Partition function of an Ising spin glass on a 2×4 patch of the triangular lattice

Spins σ = ±1 on sites a to h have H = −ΣJσσ′ over 13 bonds.
J = 1: ae, af, bf, cg, ch, dh, fg, gh
J = −1: ab, bc, bg, cd, ef
Bound ln Z at kT = 1.

Bounds are rounded outwards (lower ones down, upper ones up), and the gaps between them come from the printed numbers.

As a trial state, keep only the tree ab, bc, cg, dh, ef, fg, gh. Correlations multiply along it, with t = tanh(1) = 0.7616, so the other bonds' J⟨σσ⟩ are: ae via bcgf, −t⁵; af via bcg, t⁴; bf via cg, −t³; bg via c, t²; cd via gh, −t³; ch via g, t². Gibbs–Bogoliubov adds (2t² − 2t³ + t⁴ − t⁵)/T to 8 ln 2 + 7 ln cosh(1), so ln Z ≥ 8.938. Retuning the tree's correlations gives 9.408, with dh moving most, to 0.05.

If a random tree contains each bond with probability ρ, then H is the mean of tree models with couplings J/ρ, and convexity bounds ln Z from above. With the two trees
ae, bf, cd, cg, ef, fg, gh
ab, af, bc, bg, ch, dh, ef
equally likely, ln Z ≤ 8 ln 2 + 6 ln cosh(2) + ln cosh(1) ≤ 13.929. Over all 377 spanning trees, ρ is the effective resistance: 13/29 on bg; 170/377 on bf, cg; 178/377 on af, ch; 209/377 on bc, fg; 212/377 on ab, gh; 233/377 on ae, cd, dh, ef. That gives 13.880.

Any n sites can hold Σρ ≤ n − 1, and within that limit the best ρ evens out |J|/ρ. The densest part is the whole graph, with Σ|J| = 13 for seven tree bonds. So ln Z ≤ 8 ln 2 + 7 ln cosh(13/7) ≤ 13.862, whatever the signs.

Splitting Z by the relative signs of some spins merges them into one, which feels the sum of their fields. Each line bounds one branch's ln Z with its own best ρ, after any constant ΣJσσ′/T among the merged spins.
b = f: field −c − e; 1 + 7 ln 2 + 3 ln cosh(5/3) + 3 ln cosh(1) ≤ 10.1791
b = −f: field −2a − c + e − 2g; −1 + 7 ln 2 + 6 ln cosh(2) ≤ 11.8021
b = f = a: field −c; 1 + 6 ln 2 + 3 ln cosh(5/3) + ln cosh(1) ≤ 8.619
b = f = −a: field −c − 2e; 1 + 6 ln 2 + ln cosh(2) + 3 ln cosh(5/3) + ln cosh(1) ≤ 9.944
b = −f = a: field −c + 2e − 2g; −3 + 6 ln 2 + 5 ln cosh(2) ≤ 7.784
b = −f = −a: field −c − 2g; 1 + 6 ln 2 + 4 ln cosh(2) ≤ 10.459
b = f = a = h: field d + g; 1 + 5 ln 2 + 3 ln cosh(4/3) ≤ 6.5879
b = f = a = −h: field −2c − d − g; 1 + 5 ln 2 + 3 ln cosh(2) ≤ 8.4408
b = f = −a = h: field d − 2e + g; 1 + 5 ln 2 + ln cosh(2) + 3 ln cosh(4/3) ≤ 7.9129
b = f = −a = −h: field −2c − d − 2e − g; 1 + 5 ln 2 + 4 ln cosh(2) ≤ 9.7658
b = −f = a = h: field d + 2e − g; −3 + 5 ln 2 + ln cosh(2) + 3 ln cosh(4/3) ≤ 3.9129
b = −f = a = −h: field −2c − d + 2e − 3g; −3 + 5 ln 2 + 2 ln cosh(3) + 2 ln cosh(2) ≤ 7.7344
b = −f = −a = h: field d − g; 1 + 5 ln 2 + 3 ln cosh(4/3) ≤ 6.5879
b = −f = −a = −h: field −2c − d − 3g; 1 + 5 ln 2 + 2 ln cosh(3) + ln cosh(2) ≤ 10.4094
The table sums Z over these branches and those of further splits, giving each its own retuned tree for the lower bound. The spins are picked greedily for the upper bound, in an untimed search. Gaps are relative to ln Z − 8 ln 2, which by enumeration is 4.230.
spins merged | ln Z ≥ | ln Z ≤ | gap | time
bf | 9.670 | 11.983 | 55% | 0.05 s
bfa | 9.698 | 11.061 | 32% | 0.1 s
bfah | 9.740 | 11.031 | 31% | 0.2 s
bfahc | 9.775 | 9.776 | 0.024% | 0.02 s

Of six rings of 3 bonds, abf, aef, bfg and cdh are frustrated; of five rings of 4 bonds, bcgf and cdhg are frustrated. Enumeration gives the levels −7 (×12), −5 (×24), −3 (×34), −1 (×62), … and ln Z = 9.775. Bethe's choice ρ = 1 gives 11.184, which the bounds already show to be too high. At other temperatures, without branching, ln Z is bounded as follows.
T | tree ≥ | exact | reweighted ≤
4 | 5.79 | 5.92 | 6.28
2 | 6.61 | 6.90 | 8.21
1/2 | 16.12 | 16.52 | 26.70
1/4 | 30.08 | 30.49 | 52.70